Barta's bound for the XXZ model on a 13-site fragment of the kagome lattice

For 13 spins 1/2, H = Σ (−SᵢˣSⱼˣ − SᵢʸSⱼʸ + SᵢᶻSⱼᶻ) over 16 bonds: 1–2, 1–3, 2–4, 3–5, 4–6, 5–6, 5–7, 6–7, 7–8, 7–9, 8–9, 8–10, 9–11, 10–12, 11–13, 12–13. Bound the lowest energy E with total Sᶻ = 1/2, and the step from E to the lowest energy with Sᶻ = 3/2.

Bounds are rounded outwards (lower ones down, upper ones up) unless marked “about”. Errors and the step's range come from the printed bounds.

Every exchange element is −1/2, though the graph has odd loops, so E ≥ min Hψ/ψ for any ψ > 0 on the 1716 configurations with 6 spins down. If a counts antiparallel bonds, ψ = 1 has Hψ/ψ = 4 − a. As a is at most 14 and averages 16×2×6×7/(13×12) = 112/13, −10 ≤ E ≤ −4.615.

Take ψ = tᵃ with t = 1.36. Exchanging an antiparallel bond's spins adds −½t^(the change in a) to the diagonal energy. The worst configuration at each a:
a | configurations | down spins of the worst | Hψ/ψ
14 | 4 | {1,4,5,8,11,12} | −3 − ½(4t⁻¹ + 8t⁻² + 2t⁻³) ≥ −7.031
13 | 20 | {1,4,5,8,9,12} | −2.5 − ½(t + 1 + 4t⁻¹ + 5t⁻² + 2t⁻³) ≥ −6.900
12 | 72 | {1,4,5,8,10,11} | −2 − ½(t² + t + 2 + 3t⁻¹ + 4t⁻² + t⁻³) ≥ −6.988
11 | 168 | {1,5,6,8,10,11} | −1.5 − ½(t² + t + 3 + 5t⁻¹ + t⁻²) ≥ −6.714
10 | 324 | {2,3,7,8,9,12} | −1 − ½(2t³ + 2t + 2 + t⁻¹ + 3t⁻²) ≥ −7.055
9 | 344 | {1,3,4,8,10,11} | −0.5 − ½(2t³ + t² + t + 3 + t⁻¹ + t⁻²) ≥ −6.759
8 | 298 | {1,2,7,8,9,12} | −½(3t³ + 2t² + t + 1 + t⁻²) ≥ −7.074
7 | 240 | {1,2,5,7,8,9} | 0.5 − ½(3t³ + t² + 2 + t⁻¹) ≥ −5.566
6 | 154 | {1,2,7,8,9,10} | 1 − ½(3t³ + 3t²) ≥ −5.548
5 | 68 | {1,3,5,7,8,9} | 1.5 − ½(3t³ + 2t²) ≥ −4.123
4 | 22 | {3,5…9} | 2 − ½(3t³ + t²) ≥ −2.698
2 | 2 | {1…6} | 3 − ½(2t³) ≥ 0.484
So E ≥ −7.074. Raising t worsens the row a = 8, and lowering it a = 14. Numerically, those values of a hold 1.8% and 9.7% of the true state's weight.

For comparison, H is half the sum of the stars of 2, 3 and 4 bonds around every site, with the minima −(2 + 2)/4, −(3 + 2)/4 and −(4 + 2)/4, so E ≥ ½(−8×1 − 4×1.25 − 1.5) = −7.25.

The eigenvector certifies −6.39929 ≤ E ≤ −6.39928. Barta's and Rayleigh's bounds, each optimized, with parameters counted after symmetry and errors relative to that upper end:
  tᵃ (1 parameter): −7.045 (10%) and −6.200 (3.1%)
  a factor per bond and site (8 parameters): −6.809 (6.4%) and −6.240 (2.5%)
  + pairs at distance 2 (13 parameters): −6.573 (2.7%) and −6.330 (1.1%)
  + all pairs (17 parameters, 0.2 s): −6.508 (1.7%) and −6.3982 (0.017%)
Rayleigh's best t is about 1.595, and at its unrounded value Barta's bound is about −10.1.

With 5 spins down, such functions give [−5.836, −5.7078]. So by them alone the step lies between −5.836 + 6.3982 = 0.5622 and −5.7078 + 6.508 = 0.8002. That sector's eigenvector certifies [−5.71146, −5.71145], and the two eigenvectors narrow the difference to [0.68782, 0.68784].